The best order of 6 unequal ions on a ring

6 classical particles move on a circle of radius 1: 2 of kind A (charge q = 1), 2 of kind B (charge q = 2), 1 of kind C (charge q = 3) and 1 of kind D (charge q = 4). A pair at chord distance r adds qq′/r. Find the order in the ground state, and enclose its energy E₀.

Bounds, including the cost of other orders, are rounded outwards (lower ones down, upper ones up), and the closest rival's energy down and its slack up. Percentages come from the printed bounds.

Clusters first. Each pair is best off diametrically opposite, which gives AA 1 × 0.5, AB 4 × 1, AC 2 × 1.5, AD 2 × 2, BB 1 × 2, BC 2 × 3, BD 2 × 4, CD 1 × 6. So E₀ ≥ 33.5. The sum of a triple's three such pair energies has the minimum (certified as below) AAB 2.859 (×2), AAC 3.954 (×1), AAD 5.032 (×1), ABB 4.569 (×2), ABC 6.228 (×4), ABD 7.859 (×4), ACD 10.611 (×2), BBC 9.206 (×1), BBD 11.437 (×1), BCD 14.893 (×2). Each pair lies in 4 triples, and dividing the total by 4 gives E₀ ≥ 37.96. The 15 clusters of 4, divided by 6, give 41.49. The 6 clusters of 5, divided by 4, give 44.49.

In a fixed cyclic order a pair's angle θ stays between 0 and 2π, and with r = 2 sin(θ/2) its energy has a second derivative of at least (1/8)qq′. Under shifts δ with Σqδ = 0, the pairs' Taylor terms ½ × (1/8)qq′(δ − δ′)² add up to (13/16)Σqδ², as Σq = 13. So trial angles with net torques G (per radian) bound their whole order by E ≥ E_trial − Σ (4/13)G²/q. Take ABBCAD at 0, 48.1, 107, 175.4, 232.6, 296.8 degrees. For each later particle, a row gives the distance, the pair energy and the torque on that particle, each calculated from the angles.
A₁ | 0.815, 2.453785, 2.7492 | 1.608, 1.244003, 0.4603 | 1.998, 1.501209, 0.0301 | 1.793, 0.557733, −0.1378 | 1.048, 3.816897, −3.1021
B₂ | 0.983, 4.06782, 3.6023 | 1.792, 3.347843, 0.8291 | 1.998, 1.000772, −0.0197 | 1.651, 4.844925, −1.6556
B₃ | 1.124, 5.337286, 3.9268 | 1.779, 1.124333, 0.2889 | 1.993, 4.014672, −0.1721
C₄ | 0.957, 3.13354, 2.8737 | 1.744, 6.880187, 1.9305
A₅ | 1.063, 3.763653, 2.9999
particle | G | slack
A₁ | 0.0003 | 2.8×10⁻⁸
B₂ | −0.0069 | 7.3×10⁻⁶
B₃ | 0.019 | 5.6×10⁻⁵
C₄ | −0.0182 | 3.4×10⁻⁵
A₅ | 0.0052 | 8.3×10⁻⁶
D₆ | 0.0006 | 2.8×10⁻⁸
The rows' pair energies sum to 9.573627 + 13.26136 + 10.476291 + 10.013727 + 3.763653. The minimum for ABBCAD is therefore in [47.08855, 47.08866].

trial for ABBCAD | lower | upper | gap/E₀
equal spacing | 45.4 | 47.4 | 4.2%
equilibrium rounded to 5° | 46.65 | 47.15 | 1.1%
equilibrium rounded to 1° | 47.0833 | 47.0896 | 0.013%
equilibrium rounded to 0.1° | 47.08855 | 47.08866 | 0.00023%
Measured from the final upper bound, the cluster bounds leave 29%, 19%, 12% and 5.5%.

The closest rival, ABCBAD, taken at 0, 48.4, 116.7, 185, 233.4, 296.7, has the torques −0.003, 0.008, 0, −0.008, 0.003, 0, so it can't go below its energy less its slack, 47.09537 − 0.00003 = 47.09534. Certifying all 16 orders (up to rotation and reflection) at their equilibria, in interval arithmetic, took 0.03 s.
rank | order | spacings, each to the nearest degree | E, at least
1 | ABBCAD | 48, 59, 68, 57, 64, 63 | 47.088643
2 | ABCBAD | 48, 68, 68, 48, 63, 63 | 47.09537
3 | ABBDAC | 47, 59, 77, 64, 57, 55 | 47.1142
4 | ABCABD | 48, 68, 56, 48, 76, 63 | 47.1163
5 | ABACBD | 48, 47, 56, 69, 77, 63 | 47.1334
6 | ABCADB | 47, 68, 57, 64, 76, 47 | 47.1338
7 | AACBBD | 37, 55, 68, 60, 77, 63 | 47.1380
8 | ABDBAC | 48, 76, 76, 48, 56, 56 | 47.1400
9 | ABBACD | 48, 58, 47, 56, 87, 63 | 47.1768
10 | AABCBD | 37, 47, 68, 69, 77, 62 | 47.1771
11 | AABDBC | 36, 47, 76, 77, 69, 55 | 47.207
12 | ABABCD | 48, 47, 47, 68, 87, 63 | 47.209
13 | AABBCD | 37, 46, 59, 69, 87, 62 | 47.229
14 | ABABDC | 47, 47, 47, 76, 87, 56 | 47.230
15 | AABBDC | 36, 46, 59, 77, 87, 55 | 47.261
16 | AABCDB | 36, 46, 68, 87, 76, 46 | 47.293
The first equilibrium's energy is at most 47.088644. So 47.088643 ≤ E₀ ≤ 47.088644, and the ground state is ABBCAD. Any inequivalent order costs at least 0.0067 more, about 0.014% of E₀.